Do 6dπ and 6gσ cross in KF²⁷⁺?

An electron in ℝ³ has H = −½Δ − 19/r_A − 9/r_B in atomic units, with A and B fixed R apart. In ξ = (r_A+r_B)/R and η = (r_B−r_A)/R, the level 6dπ has axial angular momentum m = 1, 3 nodes in ξ and one node in η, and 6gσ has m = 0, one node in ξ and 4 nodes in η (the names are those of the united atom). Are their energies E(R) ever equal?

Bounds are rounded outwards (lower ones down, upper ones up). The column "apart by at least" and the percentage come from the printed bounds.

6dπ starts from charge 28's 6d as −98/9 − (266/45)R². 5pπ and 6dπ never cross, so at large R they end at −361/50 (n = 5 on A) and −361/72 (n = 6 on A), 6dπ with parabolic numbers n₁ = 3, n₂ = 1. There it is about −361/72 − 9/R + 162/(19R²).
6gσ starts from charge 28's 6g as −98/9 − 1.791R². 2sσ, 3pσ, 4dσ, 5fσ and 6gσ never cross, so at large R they end at −361/8 (n = 2 on A), −361/18 (n = 3 on A), −361/32 (n = 4 on A), −81/8 (n = 2 on B) and −361/50 (n = 5 on A), 6gσ with parabolic numbers n₁ = 1, n₂ = 3. There it is about −361/50 − 9/R − 135/(19R²).
These series put 6dπ lower at small R and 6gσ lower at large R.

With E = −2p²/R², 2r_Ar_B(H−E) is the sum of X = −∂(ξ²−1)∂ + m²/(ξ²−1) + p²(ξ²−1) − 28Rξ on ξ > 1 and Y = −∂(1−η²)∂ + m²/(1−η²) + p²(1−η²) − 10Rη on |η| < 1. 6dπ pairs X's fourth eigenvalue α with Y's second β, and 6gσ the second with the fifth. As α + β grows with p and vanishes at the level, a level is above a trial energy exactly when its α + β > 0 there. On Laguerre and Legendre series, X and Y are diagonal plus a sum of squares. Dropping the squares beyond a cut gives exact floors under α and β, and zeroing the coefficients beyond it gives ceilings.
At R = 0.15 and p = 0.351, 6dπ has α ≤ −6.119 and β ≤ 6.097, so α + β ≤ −0.022; 6gσ has α ≥ −20.03 and β ≥ 20.07, so α + β ≥ 0.04. So 6dπ < −2(0.351/0.15)² < 6gσ.
At R = 0.25 and p = 0.586, 6dπ has α ≥ −6.21 and β ≥ 6.26, so α + β ≥ 0.05; 6gσ has α ≤ −20.24 and β ≤ 20.22, so α + β ≤ −0.02. So 6gσ < −2(0.586/0.25)² < 6dπ.
Hence they cross between 0.15 and 0.25. At 0.25, cuts at N Laguerre and L Legendre terms give:
N | L | 6gσ | 6dπ | apart by at least | time
6 | 6 | [−11.4, −11.0] | [−15.9, −10.9] | overlap | 6 ms
7 | 6 | [−11.1, −11.0] | [−15.1, −10.9] | overlap | 7 ms
8 | 6 | [−11.1, −11.0] | [−14.0, −10.9] | overlap | 6 ms
10 | 6 | [−11.1, −11.0] | [−12.3, −10.9] | overlap | 7 ms
12 | 6 | [−11.057, −11.003] | [−11.037, −10.951] | overlap | 9 ms
15 | 8 | [−11.0051, −11.0050] | [−10.9512, −10.9511] | 0.0538 | 9 ms

Bisecting [0.15, 0.25], with cuts that enclose each level to 1/30 of their difference before rounding:
R | 6dπ | 6gσ | lower | N, L (each the larger of the two levels')
0.2 | [−10.976, −10.975] | [−10.963, −10.962] | 6dπ | 15, 7
0.22 | [−10.9700, −10.9699] | [−10.9781, −10.9780] | 6gσ | 14, 8
0.21 | [−10.9735, −10.9734] | [−10.9700, −10.9699] | 6dπ | 15, 8
0.215 | [−10.9719, −10.9718] | [−10.9740, −10.9739] | 6gσ | 14, 8
0.212 | [−10.9729, −10.9728] | [−10.9716, −10.9715] | 6dπ | 14, 8
0.214 | [−10.97222, −10.97219] | [−10.97313, −10.97312] | 6gσ | 14, 8
0.213 | [−10.97254, −10.97252] | [−10.97233, −10.97232] | 6dπ | 14, 8
0.2135 | [−10.97237, −10.97236] | [−10.97273, −10.97272] | 6gσ | 14, 8
A crossing lies in [0.213, 0.2135], a range of 0.23%. The product RE falls as R grows, by the virial theorem, so the energy there is between 0.2135×(−10.973)/0.213 ≥ −10.999 and 0.213×(−10.972)/0.2135 ≤ −10.946, using long cuts for 6dπ's floor at 0.2135 and its ceiling at 0.213.

There, uncertified, 6dπ has kinetic energy 10.90, ⟨ξ⟩ = 5.52 and ⟨η⟩ = −0.04 in its eigenfunctions of X and Y, and 6gσ has 11.14, 8.93 and −0.03, so the slopes differ by 0.24/0.213 ≈ 1.1.

Since RE falls, on a stretch [x, y] the difference 6dπ − 6gσ is at least (y × 6dπ's floor at y − x × 6gσ's ceiling at x)/y:
on [0.471, 0.5], (0.471×11.35 − 0.5×10.48)/0.5 ≥ 0.211;
on [0.447, 0.471], (0.447×11.29 − 0.471×10.56)/0.471 ≥ 0.154;
on [0.427, 0.447], (0.427×11.25 − 0.447×10.61)/0.447 ≥ 0.136;
on [0.41, 0.427], (0.41×11.22 − 0.427×10.66)/0.427 ≥ 0.113;
on [0.396, 0.41], (0.396×11.19 − 0.41×10.7)/0.41 ≥ 0.107;
on [0.384, 0.396], (0.384×11.17 − 0.396×10.73)/0.396 ≥ 0.101;
on [0.373, 0.384], (0.373×11.16 − 0.384×10.75)/0.384 ≥ 0.0903;
on [0.25, 0.2507], (0.25×11.005 − 0.2507×10.951)/0.2507 ≥ 0.0232.
With 39 more such stretches, not shown, that excludes a crossing from 0.25 to 0.5.